Lattice gas on the stacked honeycomb lattice, with V₁, V₂, V₃ and V₄

The infinite stacked honeycomb lattice consists of the integer points (x, y, z) with x − y not divisible by 3, with metric R² = x² + xy + y² + 2z². Each site has an occupation n = 0 or 1, and H = Σ V nᵢnⱼ, counting each pair once, with couplings labelled by symmetry class.

class | R² | example | pairs per site
1 | 1 | (1,0,0) to (0,1,0) | 3/2
2 | 2 | (1,0,0) to (1,0,1) | 1
3 | 3 | (0,1,0) to (1,0,1), Δz = ±1 | 3
4 | 4 | (−1,0,0) to (1,0,0) | 3/2

Bound the least energy per site E₀ at each density θ from 0 to 1/2, for (V₁, V₂, V₃, V₄) = (4, −2, −1, −2) and (20, 19, 2, −13).

With spatial averages θ = ⟨n⟩ and P = ⟨nᵢnⱼ⟩, the energy per site is E = (3/2)V₁P₁ + V₂P₂ + 3V₃P₃ + (3/2)V₄P₄. An inequality that holds in every state of a small cluster can be averaged over all the cluster's symmetry images. That makes it a linear constraint on these moments in any configuration, periodic or not. Below, a, b, c, … are the values on a cluster's sites, in order, and brackets give the classes of their pairs. Coexisting domains of two structures attain the chord between their points (θ, E). Kanamori's method proves a chord to be E₀ by writing E minus the chord as a sum of nonnegative terms.

For (4, −2, −1, −2), E = 6P₁ − 2P₂ − 3P₃ − 3P₄. A search of periodic cells suggests these structures, with moments (θ, P₁, P₂, P₃, P₄):
I: the empty lattice; (0, 0, 0, 0, 0); E = 0
II: particles only at (0,1,0), (2,1,0), with periods (0,0,1), (2,2,0), (−2,4,0) (8-site cell, space group P6/mmm); (1/4, 0, 1/4, 0, 1/4); E = −5/4
III: particles only where x + y ≡ 0 mod 2 (4-site cell, space group Pmmm); (1/2, 1/6, 1/2, 1/6, 1/2); E = −2

On the pair a (−1,0,0), b (1,0,0) [in class 4], L₁ = ⟨b(1−a)⟩ = θ − P₄ ≥ 0.
On the 6-site cluster a (1,0,0), b (2,0,0), c (0,1,0), d (1,2,0), e (2,0,1), f (0,1,1) [ab, ac in class 1; be, cf in 2; ae, af in 3; bc, bd, cd, ef in a further class 3′, with R² = 3; ad in 4; bf, ce, de, df in a further class 5, with R² = 5], the integer N = 2a+b+c−d−e−f has ⟨N⟩ = θ and ⟨N²⟩ = 9θ + 8P₁ − 4P₂ − 8P₃ − 4P₄, so N(N−1) ≥ 0 gives L₂ = 2θ + 2P₁ − P₂ − 2P₃ − P₄ ≥ 0.
Chord I–II is exact, as E + 5θ = L₁ + 2L₂ + 2P₁ + P₃ ≥ 0.
On (1,0,0), (1,0,1) [in class 2], L₃ = ⟨b(1−a)⟩ = θ − P₂ ≥ 0.
On (−1,0,0), (1,0,0), (0,1,0) [bc in 1; ac in 3′; ab in 4], (b+c−a)(b+c−a−1) ≥ 0 gives θ + P₁ − P₄ − P₃′ ≥ 0. On a (0,−1,0), b (1,0,0), c (2,0,0), d (−1,1,0), e (0,1,0) [bc, be, de in 1; ab, ad, bd, ce in 3′; ae in 4; ac, cd in a further class 7, with R² = 7], N = b+c+d+2e−a has ⟨N⟩ = 4θ and ⟨N²⟩ = 8θ + 10P₁ − 4P₄ + 2P₃′, so (N−1)(N−2) ≥ 0 gives 1 − 2θ + 5P₁ − 2P₄ + P₃′ ≥ 0. Adding these two cancels P₃′ and leaves L₄ = 1 − θ + 6P₁ − 3P₄ ≥ 0.
Chord II–III is exact, as E − (−3θ − 1/2) = (3/2)L₂ + (1/2)L₃ + (1/2)L₄ ≥ 0.

So at chemical potential μ the ground state has θ = 1/4 for −5 < μ < −3. A linear program at fixed θ also bounds E₀, starting from the range that the one-site moment leaves each term alone (Fréchet's inequalities). The table gives its bound at the θ of II and III as larger clusters are admitted, and the worst gap there, relative to the 3/2 by which III beats a random arrangement with the same θ, which has E = −1/2.

θ | 1/4 | 1/2 | gap
each term alone (Fréchet) | −2 | −4 | 133%
plus L on ≤ 5 sites | −2 | −3 | 67%
plus L on ≤ 6 sites | −5/4 | −2 | 0

For (20, 19, 2, −13), E = 30P₁ + 19P₂ + 6P₃ − (39/2)P₄. The candidates are:
I: θ = 0, E = 0
IV: particles only at (0,1,0), (2,1,0), with periods (0,0,2), (2,2,0), (−2,4,0) (16-site cell, space group P6/mmm); (1/8, 0, 0, 0, 1/8); E = −39/16
V: particles only at (0,1,0), (1,0,1), with periods (1,1,1), (1,1,−1), (−3,3,1) (8-site cell, space group Fmmm); (1/4, 0, 0, 1/12, 1/4); E = −35/8
VI: particles only at (1,0,0), (0,1,0), (2,1,0), (1,2,0), (3,1,1), (1,3,1), with periods (0,0,2), (2,2,0), (−2,4,0) (16-site cell, space group Cmmm); (3/8, 1/12, 0, 1/6, 3/8); E = −61/16
VII: particles only where x + y + z ≡ 0 mod 2 (4-site cell, space group Immm); (1/2, 1/6, 0, 1/3, 1/2); E = −11/4

Chord I–IV is exact, as E + (39/2)θ = (39/2)L₁ + 30P₁ + 19P₂ + 6P₃ ≥ 0.
On a (1,−1,0), b (1,0,0), c (2,0,0), d (−1,1,0), e (0,1,0), f (0,2,0), g (1,−1,1), k (1,0,1), l (2,0,1), m (−1,1,1), o (0,1,1), p (0,2,1), add these lines, whose means follow the arrows:
  a + c + d + f + g + l + m + p − 4(b + e + k + o) → −8θ
  5(ab + bc + de + ef + gk + kl + mo + op) + 4(be + ko) → 48P₁
  5(bk + eo) + 2(ag + cl + dm + fp) → 18P₂
  5(ak + bg + bl + ck + do + em + ep + fo) + 4(bo + ek) → 48P₃
  −6(ad + cf + gm + lp) → −24P₄
  2(ac + df + gl + mp) − (ae + bd + bf + ce + go + km + kp + lo) → 0, in class 3′
  2(al + cg + dp + fm) − (ao + bm + bp + co + dk + eg + el + fk) → 0, in class 5
Over 2¹² states the least sum is −4, so L₅ = 2 − 4θ + 24P₁ + 9P₂ + 24P₃ − 12P₄ ≥ 0.
Chord IV–V is exact, as E − (−(31/2)θ − 1/2) = (33/2)L₁ + (1/4)L₅ + 24P₁ + (67/4)P₂ ≥ 0.
On the sites of L₅, add:
  −(a + c + d + f + g + l + m + p) − 8(b + e + k + o) → −40θ
  5(ab + bc + de + ef + gk + kl + mo + op) + 4(be + ko) → 48P₁
  8(bk + eo) + 2(ag + cl + dm + fp) → 24P₂
  5(ak + bg + bl + ck + do + em + ep + fo) + 4(bo + ek) → 48P₃
  −6(ad + cf + gm + lp) → −24P₄
  2(ac + df + gl + mp) − (ae + bd + bf + ce + go + km + kp + lo) → 0, in class 3′
  2(al + cg + dp + fm) − (ao + bm + bp + co + dk + eg + el + fk) → 0, in class 5
Over 2¹² states the least sum is −12, so L₆ = 3 − 10θ + 12P₁ + 6P₂ + 12P₃ − 6P₄ ≥ 0.
Chord V–VI is exact, as E − ((9/2)θ − 11/2) = (9/2)L₁ + 4L₄ + (1/2)L₆ + 16P₂ ≥ 0.
On the rectangle a (1,0,0), b (0,1,0), c (1,0,1), d (0,1,1) [ab, cd in 1; ac, bd in 2; ad, bc in 3], N = a+b+c+d has ⟨N⟩ = 4θ and ⟨N²⟩ = 4θ + 4P₁ + 4P₂ + 4P₃, so (N−1)(N−2) ≥ 0 gives L₇ = 1 − 4θ + 2P₁ + 2P₂ + 2P₃ ≥ 0.
Chord VI–VII is exact, as E − ((17/2)θ − 7) = (15/2)L₁ + 4L₄ + 3L₇ + 13P₂ ≥ 0.
So θ = 1/8 for −39/2 < μ < −31/2, θ = 1/4 for −31/2 < μ < 9/2 and θ = 3/8 for 9/2 < μ < 17/2. At θ = 1/2 the linear program's bound, with Fréchet's inequalities always kept, drops from −11/4 to −15/4 without L₄ and −13/4 without L₇. No other single L matters there.

The searches whose results were kept took 0.4 s, with candidate clusters and inequalities already listed.